Boundary terms in a cluster bound for the Hubbard model of poly(butadiynylene 1,4-fulvenylene)

An infinite chain of C10H4 units is modelled by one π orbital on each of the sites A, B, C, D, E, F, G, L, M, O (carbon). Each cell's bonds, with the far end's cell offset in brackets, are of seven types:
  α: A–B, C–D, with t = 3
  β: E–F, G–L, with t = 2.6
  γ: M–O, with t = 2.6
  δ: B–C, with t = 2.2
  ζ: D–E, L–A(1), with t = 2.2
  θ: E–M, L–M, with t = 2.2
  ι: F–G, with t = 2.2
Coordination numbers are 2 for A, B, C, D, F and G, 3 for E, L and M, and 1 for O.

  H = −Σ_bonds t T_ij + Σ_sites (U/2) q_i²,

with T_ij = Σ_σ (c†_iσ c_jσ + h.c.) and q_i = n_i − 1. Here U = 5. Energies are in eV. There is n = 1 electron per site, and e is the ground-state energy per site.

Take the clusters I = C0 D0 E0 F0 G0 M0 and II = B0 C0 D0 E0 M0 O0, with sites numbered 1 to 6 in that order. Sites are named by position, so B1 is site B of cell 1. Which equalities between the means of equivalent operators raise their lower bound on e most, starting from equal weights?

Bounds are rounded outwards (lower ones down, upper ones up), and a tiny safety margin can shift even round values. Gaps and percentages come from the printed numbers.

Averaging a ground state over the lattice's symmetries keeps its energy and gives equivalent terms equal means. The equivalent sites are A ~ D, B ~ C, E ~ L and F ~ G. So if a cluster operator h has the same total coefficient, for each type of term, as one cell of H − μ Σ q_i, then 10e = ⟨h⟩, which is at least the lowest level λ of h over all sectors of particle number and Sᶻ. Each bound has its own best μ, and a cluster's means refer to a mixture of the lowest states of h with the right density. Cluster I has the bonds α 12, β 34, ζ 23, θ 36, ι 45. Cluster II has the bonds α 23, γ 56, δ 12, ζ 34, θ 45. Equal weights on all their symmetric copies give
  h on I = −3 T_12 − 5.2 T_34 − 2.2(T_23 + T_36 + T_45) + 2.5(q_2² + q_3² + q_4² + q_5²) + (5/3) q_1² + 1.25 q_6² − μ[(q_2 + q_3 + q_4 + q_5) + (2/3) q_1 + 0.5 q_6],
  h on II = −3 T_23 − 2.6 T_56 − 2.2(T_12 + T_34 + T_45) + 2.5(q_3² + q_4² + q_6²) + (5/3)(q_1² + q_2²) + 1.25 q_5² − μ[(q_3 + q_4 + q_6) + (2/3)(q_1 + q_2) + 0.5 q_5],
and, adding the two λ, e ≥ −2.6827 at μ ≈ 0.00. The largest sector has 400 states. Some of the means that should agree are (uncertified)
  q_1² in I 0.345, q_1² in II 0.301, q_2² in II 0.391;
  q_3² in I 0.416, q_4² in II 0.316;
  q_4² in I 0.401, q_5² in I 0.194;
  q_6² in I 0.223, q_5² in II 0.378;
  T_12 in I 1.831, T_23 in II 1.176;
  T_23 in I 0.497, T_34 in II 1.318;
  T_36 in I 1.054, T_45 in II 0.884.

Upper bounds come from trial states. Uncorrelated sites, filled at random so as to minimize just the on-site terms, have energy 0. A Hartree–Fock state (local spins up to 0.11, hardly any net spin) gives e ≤ −2.0425. Matrix-product states of bond dimension 16, 40 and 100 give e ≤ −2.2011, −2.2274 and −2.2295. A gap is the distance from a lower bound to −2.2295, relative to the energy 2.2295 gained over the uncorrelated sites.

If operators O₁ and O₂ are equivalent in the lattice, a multiple of O₁ − O₂ may be added to h, and the best one forces ⟨O₁⟩ = ⟨O₂⟩. We write S_i for the spin at i, Y_ij = Σ_σ (c†_iσ c_jσ + h.c.)(n_i,−σ − n_j,−σ)² and S_ij = ½ c†_i σ c_j + h.c. (σ being the Pauli matrices). For the five types of operator whose means disagree most, among simple ones on up to three orbitals, imposing just the most violated relation gives
  T_46 in I − T_56 in I, with mean 1.040: e ≥ −2.6394;
  Y_12 in I − Y_23 in II, with mean 0.902: e ≥ −2.6124;
  T_34 in II − T_23 in I, with mean 0.821: e ≥ −2.6270;
  Y_46 in I − Y_56 in I, with mean 0.800: e ≥ −2.6495;
  Y_34 in II − Y_23 in I, with mean 0.771: e ≥ −2.6233.
Each step below makes such trials and keeps the best, reoptimizing all coefficients. An arrow is a translation, and ~ another symmetry.
step | O₁ | O₂ | their sites | ⟨O₁⟩, ⟨O₂⟩ before | both after | lower bound | its rise as a share of the starting gap
1 | Y_12 in I | Y_23 in II | C0 D0 → C0 D0 | 1.769, 0.867 | 1.407 | −2.6124 | 16%
2 | S_5·S_46 in I | S_4·S_56 in I | G0 F0 M0 ~ F0 G0 M0 | 0.450, 0.000 | 0.036 | −2.5672 | 10%
3 | q_5² in II | q_6² in I | M0 → M0 | 0.379, 0.131 | 0.333 | −2.5453 | 4.8%
4 | q_3² T_12 in I | q_4² T_23 in II | E0 C0 D0 → E0 C0 D0 | 0.646, 0.377 | 0.548 | −2.5302 | 3.3%
5 | T_34 in II | T_23 in I | D0 E0 → D0 E0 | 1.037, 0.721 | 0.848 | −2.5159 | 3.2%
6 | Y_45 in II | Y_36 in I | E0 M0 → E0 M0 | 0.924, 0.545 | 0.720 | −2.5067 | 2.0%
7 | T_25 in II | T_16 in I | C0 M0 → C0 M0 | −0.121, −0.658 | −0.206 | −2.4956 | 2.4%
8 | q_2² in II | q_1² in II | C0 ~ B0 | 0.405, 0.231 | 0.375 | −2.4811 | 3.2%
9 | q_4² in I | q_5² in I | F0 ~ G0 | 0.376, 0.211 | 0.350 | −2.4687 | 2.7%

At step 8 the largest mismatch, 0.302 between q_6 T_12 in I and q_5 T_23 in II, would have gained 0.0018, against 0.0145 for the one kept. Steps 1, 2, 4, 6 and 7 bring in operators that h did not contain. Rounded to three decimals, the final certificate, at μ = −0.115, adds to h
  0.481(Y_12 in I − Y_23 in II) + 1.642(S_5·S_46 in I − S_4·S_56 in I) + 1.214(q_5² in II − q_6² in I) + 0.99(q_3² T_12 in I − q_4² T_23 in II) + 1.48(T_34 in II − T_23 in I) + 0.399(Y_45 in II − Y_36 in I) + 0.571(T_25 in II − T_16 in I) + 1.873(q_2² in II − q_1² in II) + 1.464(q_4² in I − q_5² in I).
With 0, 1, 2, … electrons the lowest levels are about 11.11, 1.28, −7.01, −10.87, −13.42, −14.06, −14.205, −14.204, −13.37, −10.55, −6.38, 2.24, 12.30 on I; 12.74, 5.36, −0.54, −6.01, −9.83, −10.34, −10.482, −10.17, −9.45, −5.44, 0.21, 6.29, 13.85 on II. The proved minima give e ≥ [−14.2051 − 10.4820]/10 ≥ −2.4688. Keeping more decimals of the minima gives −2.4687.

Optimizing the weights of H's terms imposes 15 relations and gives −2.5326. Whole families, with P_ij = c†_i↑ c†_i↓ c_j↓ c_j↑ + h.c., X_ij = Σ_σ (c†_iσ c_jσ + h.c.)(n_i,−σ − ½) and R_kij = c†_k↑ c†_k↓ (c_i↓ c_j↑ + c_j↓ c_i↑) + h.c., add to that:
family | more relations | lower bound | share of that gap closed
+ T_ij | 4 | −2.4301 | 34%
+ S_k·S_ij | 13 | −2.4502 | 27%
+ Y_ij | 7 | −2.4513 | 27%
+ q_k² T_ij | 13 | −2.4575 | 25%
+ R_kij | 13 | −2.4719 | 20%
+ q_k T_ij | 13 | −2.4772 | 18%
+ S_i·S_j | 7 | −2.4807 | 17%
+ q_k² S_i·S_j | 13 | −2.4936 | 13%
+ P_ij | 7 | −2.5039 | 9.5%
+ q_i q_j | 7 | −2.5133 | 6.4%
+ q_i² q_j² | 7 | −2.5241 | 2.8%
+ X_ij | 16 | −2.5308 | 0.6%
+ the families on up to two orbitals together | 71 | −2.4137 | 39%
The first eight families' largest mismatches at the optimized weights are T_46 in I −0.00002 against T_56 in I −1.205; S_5·S_46 in I 0.374 against S_4·S_56 in I 0.000; Y_46 in I 0.000 against Y_56 in I −0.869; q_5² T_46 in I −0.00001 against q_4² T_56 in I −0.448; R_456 in I −0.00002 against R_546 in I −0.345; q_5 T_46 in I 0.345 against q_4 T_56 in I 0.000; S_4·S_6 in I 0.037 against S_5·S_6 in I −0.221; q_4² S_2·S_5 in II 0.001 against q_3² S_1·S_6 in I −0.058.
The families q_i q_j², q_k q_i q_j and q_k S_i·S_j, with 33 relations in all, gain next to nothing alone and have no row. The last row took 10 s from a warm start, and the nine chosen relations reach 80% of its gain over their starting point.

The gap 0.1842 of the best bound splits among the terms of H by the difference of their uncertified means:
term | coefficient per site | mean in the bound | in the best trial state | part of the gap
q_i² on A and D | 0.5 | 0.364 | 0.352 | −0.006
q_i² on E and L | 0.5 | 0.382 | 0.363 | −0.010
T_ij on α bonds | −0.6 | 1.558 | 1.624 | −0.040
T_ij on β bonds | −0.52 | 1.238 | 1.475 | −0.123
T_ij on δ bonds | −0.22 | 1.073 | 0.714 | 0.079
T_ij on ζ bonds | −0.44 | 0.925 | 0.724 | 0.088
T_ij on θ bonds | −0.44 | 0.931 | 0.636 | 0.130
T_ij on ι bonds | −0.22 | 1.143 | 0.825 | 0.070
Five smaller terms, not listed, make up −0.004.

Result: −2.4137 ≤ e ≤ −2.2295 eV, a gap of 8.3%. The lower bound comes from adding the families on up to two orbitals together, by a separate certificate that is not shown. The best mean-field energy found, −2.0425, is too high by 0.1870 to 0.3712.